Delsarte–Yudin bounds for 36 particles on a circle with the dome-shaped repulsion max(0, 1 − (r/0.8)²)²

N = 36 classical particles lie on the unit circle in ℝ², and r is the chord between two. The energy E sums max(0, 1 − (r/0.8)²)² over all 630 pairs, and E₀ is its minimum. Particles may coincide.

Bounds are rounded outwards (lower ones down, upper ones up). Gaps and the slack on the trial come from the printed bounds, and shares of the slack are rounded so that they add up.

Write max(0, 1 − (r/0.8)²)² as f(t), with t = x·y = 1 − r²/2. For a pair at the angle θ put P_k(t) = cos kθ. By the addition theorem, each structure factor S_k = 1 + (1/18) Σ_pairs P_k(t) is a sum of squares. For h = Σ c_k P_k,
E = 648 c₀ − 18 h(1) + Σ_pairs (f − h) + 18 Σ_(k≥1) c_k S_k,
so E₀ ≥ 648 c₀ − 18 h(1) if h ≤ f and c₁, c₂, … ≥ 0. Numerically f = 0.137 + 0.262 P₁ + 0.227 P₂ + 0.176 P₃ + 0.119 P₄ + 0.0677 P₅ + 0.0277 P₆ + 0.00255 P₇ − 0.00866 P₈ − 0.00972 P₉ − 0.00559 P₁₀ + … The negative P₈ term rules out h = f.

Linear programs find h, and interval arithmetic proves h ≤ f. The dual optimum (uncertified) gives a particle w partners at each contact point t, and its first negative S_k shows the least degree worth trying next. Up to degree 2 nothing beats h = 0 noticeably.
degree | t (w) with w ≥ 0.01 | f(t) | lower bound | next S_k ≤ −0.002 (k ≤ 36) | seconds
3 | −0.712 (17.8), 0.681 (17.2) | 0, 1×10⁻⁵ | 0.005 | S₄ = −34 | 0.08
4 | −1 (7.2), −0.318 (14.3), 0.787 (13.6) | 0, 0, 0.112 | 27.1 | S₅ = −34 | 0.07
5 | −0.87 (11.8), −0.032 (11.6), 0.812 (10.3), 1 (1.2) | 0, 0, 0.17, 1 | 53.9 | S₆ = −30 | 0.04
7 | −0.956 (6.9), −0.588 (7.8), 0.082 (8.4), 0.732 (8.6), 1 (3.3) | 0, 0, 0, 0.026, 1 | 63.512 | S₁₀ = −13 | 0.05
10 | −1 (3.1), −0.881 (5), −0.551 (6.9), 0.087 (8.2), 0.732 (8.5), 1 (3.3) | 0, 0, 0, 0, 0.026, 1 | 63.560 | S₁₁ = −11 | 0.06
14 | −1 (2.9), …, 0.051 (7.6), 0.338 (0.84), 0.731 (8.5), 1 (3.3) | 0, …, 0, 0, 0.025, 1 | 63.819 | S₁₅ = −8.9 | 0.07
36 | −0.983 (4.6), …, 0.092 (7.4), 0.446 (0.57), 0.739 (8.3), 1 (3.3) | 0, …, 0, 0, 0.034, 1 | 63.947 | – | 0.2

The best of 300 descents puts the particles on 9 sites, to within r = 0.02: 9 sites holding 4. Pairs of sites lie at t = −0.940 (×9), −1/2 (×9), 0.174 (×9), 0.766 (×9). Its S_k start 0, 0, 0, 0, 0, 0, 0, 0, 36, 0. Its verified energy gives 63.947 ≤ E₀ ≤ 64.412. Random positions average 86.58, so the correlation energy (the amount that the upper bound saves) is 22.17. Relative to the correlation energy, the gap is 291% at degree 3, 168% at 4, 47% at 5, 4.1% at 7, 3.8% at 10, 2.7% at 14 and 2.1% at 36.

A short certificate is exactly
h = 0.12565 + 0.2452 P₁ + 0.2216 P₂ + 0.1788 P₃ + 0.1238 P₄ + 0.0697 P₅ + 0.0286 P₆ + 0.0064 P₇,
with h ≤ f proved on 16 subintervals. It has h(1) = 0.99975 against f(1) = 1, so E₀ ≥ 63.425. Its slack on the trial is 0.987. From unrounded values, the S_k supply under 0.1% of that. The table shares out the rest, assigning the trial's pairs to the nearest local minimum of f − h.
t | P₁, P₂, P₃, P₄, P₅, P₆, P₇ | f | h | pairs | share of slack
−0.955 | −0.955, 0.824, −0.619, 0.358, −0.065, −0.234, 0.512 | 0 | −0.00019 | 144 | 3.0%
−0.59 | −0.59, −0.304, 0.948, −0.815, 0.014, 0.799, −0.957 | 0 | −0.00001 | 144 | 4.4%
0.082 | 0.082, −0.987, −0.244, 0.947, 0.399, −0.881, −0.544 | 0 | −0.00014 | 144 | 21.8%
0.732 | 0.732, 0.072, −0.627, −0.99, −0.822, −0.213, 0.509 | 0.02641 | 0.02623 | 144 | 69.5%
1 | 1, 1, 1, 1, 1, 1, 1 | 1.00000 | 0.99975 | 54 | 1.3%

The same h gives E₀ ≥ 0.062825N² − 0.499875N for every N.
N | lower | trial's sites × occupancy | upper
34 | 55.62 | 7×4 + 2×3 | 56.88
35 | 59.46 | 8×4 + 1×3 | 60.67
36 | 63.425 | 9×4 | 64.412
37 | 67.51 | 5×5 + 3×4 | 69.20
38 | 71.72 | 6×5 + 2×4 | 73.27

Must particles come close? If all pairs have r ≥ r₀, h ≤ f is only needed there, and degree 36 gives E ≥ 64.054 for r₀ = 0.02 and E ≥ 64.613 for r₀ = 0.05. The last exceeds the upper bound, so every ground state has a pair with r < 0.05.